Ground-state bootstrap of a soft mode with two components

On the whole of ℝ², with ħ = 1, H = ½(p_x² + p_y²) + V and
  V = (x² + y²) + 0.1(x² + y²)² + x²y² + 0.25(x² + y²)³ + x.
Bound the ground energy E₀ on both sides.

Bounds, including derived ones, are rounded outwards (lower ones down, upper ones up). Widths and growth factors come from the printed numbers, and keep two significant digits.

Expanded, V = 0.25x⁶ + 0.75x⁴y² + 0.75x²y⁴ + 0.25y⁶ + 0.1x⁴ + 1.2x²y² + 0.1y⁴ + x² + y² + x. The ground state is invariant under y → −y. The partial derivatives of V are
  V_x = 1.5x⁵ + 3x³y² + 1.5xy⁴ + 0.4x³ + 2.4xy² + 2x + 1
  V_y = 1.5x⁴y + 3x²y³ + 1.5y⁵ + 2.4x²y + 0.4y³ + 2y
Stationarity, ⟨[H, O]⟩ = 0, gives
  O = xp_x: ⟨p_x²⟩ = 1.5⟨x⁶⟩ + 3⟨x⁴y²⟩ + 1.5⟨x²y⁴⟩ + 0.4⟨x⁴⟩ + 2.4⟨x²y²⟩ + 2⟨x²⟩ + ⟨x⟩
  O = yp_y: ⟨p_y²⟩ = 1.5⟨x⁴y²⟩ + 3⟨x²y⁴⟩ + 1.5⟨y⁶⟩ + 2.4⟨x²y²⟩ + 0.4⟨y⁴⟩ + 2⟨y²⟩
  O = p_x: 1.5⟨x⁵⟩ + 3⟨x³y²⟩ + 1.5⟨xy⁴⟩ + 0.4⟨x³⟩ + 2.4⟨xy²⟩ + 2⟨x⟩ + 1 = 0
So E₀ = ⟨ε⟩, with ε = x⁶ + 3x⁴y² + 3x²y⁴ + y⁶ + 0.3x⁴ + 3.6x²y² + 0.3y⁴ + 2x² + 2y² + 1.5x.

Every state has ⟨O†O⟩ ≥ 0, and the ground state also has ⟨O†[H, O]⟩ ≥ 0, as O cannot lower its energy. For O = ∂_x + W, with a polynomial W, these are ⟨P⟩ ≥ 0 and ⟨N⟩ ≥ 0, where
  P = xV_x + W² − W_x, N = ½V_xx − 2WV_x + 0.5|∇W|², and likewise in the other variables.

From below:
  O = ∂_x + 0.51 + 1.7x − 0.06x² − 0.06y² + 0.3x³ + 0.57xy²: P₁ = 1.59x⁶ + 3.342x⁴y² + 1.8249x²y⁴ − 0.036x⁵ − 0.1044x³y² − 0.0684xy⁴ + 1.4236x⁴ + 4.3452x²y² + 0.0036y⁴ + 0.102x³ + 0.3774xy² + 3.9288x² − 0.6312y² + 2.854x − 1.4399
  O = ∂_y + 1.8y − 0.05xy + 0.48x²y + 0.27y³: P₂ = 1.7304x⁴y² + 3.2592x²y⁴ + 1.5729y⁶ − 0.048x³y² − 0.027xy⁴ + 4.1305x²y² + 1.372y⁴ − 0.18xy² − 0.48x² + 4.43y² + 0.05x − 1.8
  ε − 0.508P₁ − 0.49P₂ + 0.004V_x = 0.19228x⁶ + 0.454368x⁴y² + 0.4759428x²y⁴ + 0.229279y⁶ + 0.024288x⁵ + 0.0885552x³y² + 0.0539772xy⁴ − 0.4231888x⁴ − 0.6313066x²y² − 0.3741088y⁴ − 0.050216x³ − 0.0939192xy² + 0.2393696x² + 0.1499496y² + 0.033668x + 1.6174692
This equals 1.614 + Σ vᵀGv, where the positive pivots of G's Gaussian elimination show that it is a sum of squares:
  v = (xy², x³, y², x², x, 1), G = [0.2047428, 0.183819, 0.0269886, 0.01852, −0.2063, −0.01796; 0.183819, 0.19228, 0.0257576, 0.012144, −0.2153, −0.01516; 0.0269886, 0.0257576, 0.0052912, 0.0030467, −0.0289996, −0.0035752; 0.01852, 0.012144, 0.0030467, 0.0074112, −0.009948, −0.002859; −0.2063, −0.2153, −0.0289996, −0.009948, 0.2450876, 0.016834; −0.01796, −0.01516, −0.0035752, −0.002859, 0.016834, 0.0034692], pivots ≈ 0.20, 0.027, 0.0016, 0.0046, 7.8×10⁻⁴, 8.5×10⁻⁴
  v = (y³, x²y, y), G = [0.229279, 0.1356, −0.1897; 0.1356, 0.08673, −0.1124; −0.1897, −0.1124, 0.1571], pivots ≈ 0.23, 0.0065, 1.4×10⁻⁴
Hence E₀ ≥ 1.614.

From above:
  O = ∂_x + 2.5x + 0.1y² + 0.1xy²: N₃ = −0.3x⁶y² − 0.6x⁴y⁴ − 0.3x²y⁶ − 0.3x⁵y² − 0.6x³y⁴ − 0.3xy⁶ − 7.5x⁶ − 15.08x⁴y² − 7.98x²y⁴ − 0.08x³y² − 0.48xy⁴ + 1.75x⁴ − 7.88x²y² + 0.755y⁴ − 0.56xy² − 9.4x² + 1.27y² − 5x + 4.125
  O = ∂_y + 2.6y − 0.1xy − 0.1x²y: N₄ = 0.3x⁶y² + 0.6x⁴y⁴ + 0.3x²y⁶ + 0.3x⁵y² + 0.6x³y⁴ + 0.3xy⁶ − 7.32x⁴y² − 15.52x²y⁴ − 7.8y⁶ + 0.48x³y² + 0.08xy⁴ + 0.755x⁴ − 7.56x²y² + 1.67y⁴ + 0.01x³ + 0.42xy² + 0.945x² − 9.795y² − 0.26x + 4.38
  −ε − 0.24N₃ − 0.24N₄ + 0.08V_x = 0.8x⁶ + 2.376x⁴y² + 2.64x²y⁴ + 0.872y⁶ + 0.12x⁵ + 0.144x³y² + 0.216xy⁴ − 0.9012x⁴ + 0.1056x²y² − 0.882y⁴ + 0.0296x³ + 0.2256xy² + 0.0292x² + 0.046y² − 0.0776x − 1.9612
This equals −2.14 + Σ vᵀGv:
  v = (xy², x³, y², x², x, 1), G = [2.91, 0.518, 0.108, 0.118, −0.318, 0.033; 0.518, 0.8, −0.046, 0.06, −0.609, 0.017; 0.108, −0.046, 0.394, 0.3168, 0.0798, −0.2335; 0.118, 0.06, 0.3168, 0.3168, −0.0022, −0.224; −0.318, −0.609, 0.0798, −0.0022, 0.4772, −0.0388; 0.033, 0.017, −0.2335, −0.224, −0.0388, 0.1788], pivots ≈ 2.9, 0.71, 0.38, 0.050, 0.0059, 0.011
  v = (y³, x²y, y), G = [0.872, −0.135, −0.638; −0.135, 1.34, 0.054; −0.638, 0.054, 0.513], pivots ≈ 0.87, 1.3, 0.045
Hence E₀ ≤ 2.14.

Give weight 1 to x and y and weight 3 to each momentum. Both conditions, for all O up to a total weight, and stationarity, for products of two such O, form a semidefinite program in the moments. Its least and greatest ⟨H⟩ bound E₀, and its duals are checked exactly. The width between the bounds is relative to the zero-point energy, E₀ − min V ≈ 1.90.

constraints | free moments | lower | upper | width | seconds
⟨V⟩ with position moments only | 15 | −0.2416 | none | — | 0.02
weight 3, without ⟨O†[H, O]⟩ ≥ 0 | 14 | 1.618 | none | — | 0.02
weight 3 (12 operators) | 19 | 1.618 | 1.88 | 0.14 | 0.04
weight 4 (21 operators) | 34 | 1.6448 | 1.6587 | 0.0073 | 0.1
weight 5 (33 operators) | 52 | 1.65325 | 1.65382 | 3.0×10⁻⁴ | 0.2
weight 6 (51 operators) | 70 | 1.6534543 | 1.653473 | 9.8×10⁻⁶ | 0.9
weight 7 (75 operators) | 97 | 1.65346084 | 1.65346086 | 1.1×10⁻⁸ | 2

Trial states give E₀ ≤ 1.665 (Hartree product) and E₀ ≤ 1.65346085 (44 oscillator states a variable). The bootstrap's upper bound passes the first at weight 4.

With constraints left out at weight 5, each bound's distance from the opposite end of the best interval, [1.65346084, 1.65346085], grows by the factor in brackets:

restriction | lower | upper
no O above weight 3 mixes variables | 1.6474 (×29) | 1.709 (×150)
⟨O†O⟩ only without momenta | 1.28 (×1800) | 1.704 (×140)
⟨O†O⟩ only to weight 4 | 1.6469 (×31) | 1.6586 (×14)
no O of weight 5 acts on x | 1.6482 (×25) | 1.6577 (×12)
no O of weight 5 acts on y | 1.6483 (×24) | 1.6573 (×11)

The same constraints bound other means. The further columns are uncertified.

mean of | certified at weight 5 | a loose optimum at weight 3, without ⟨O†[H, O]⟩ ≥ 0 | Hartree product state
x | [−0.22377, −0.22332] | −0.23 | −0.22
x² | [0.28033, 0.28075] | 0.29 | 0.28
y² | [0.23452, 0.23486] | 0.24 | 0.23
x²y² | [0.05874, 0.05894] | 0.064 | 0.063
x⁴ | [0.21225, 0.21271] | 0.24 | 0.20
p_x² | [1.10718, 1.10798] | 1.08 | 1.11

The covariance of x² and y² is in [−0.00720, −0.00680], so they are anticorrelated. O = y + 0.06xy − 0.08x²y − 0.06y³ has zero mean, ⟨O[H, O]⟩ ≤ 0.4294 and ⟨O²⟩ ≥ 0.2027, so E₁ − E₀ ≤ 2.119 (diagonalization gives 2.116). The variance of y is at least 0.234, so the dipole sum rule makes its polarizability at least 4 × 0.234² ≥ 0.219.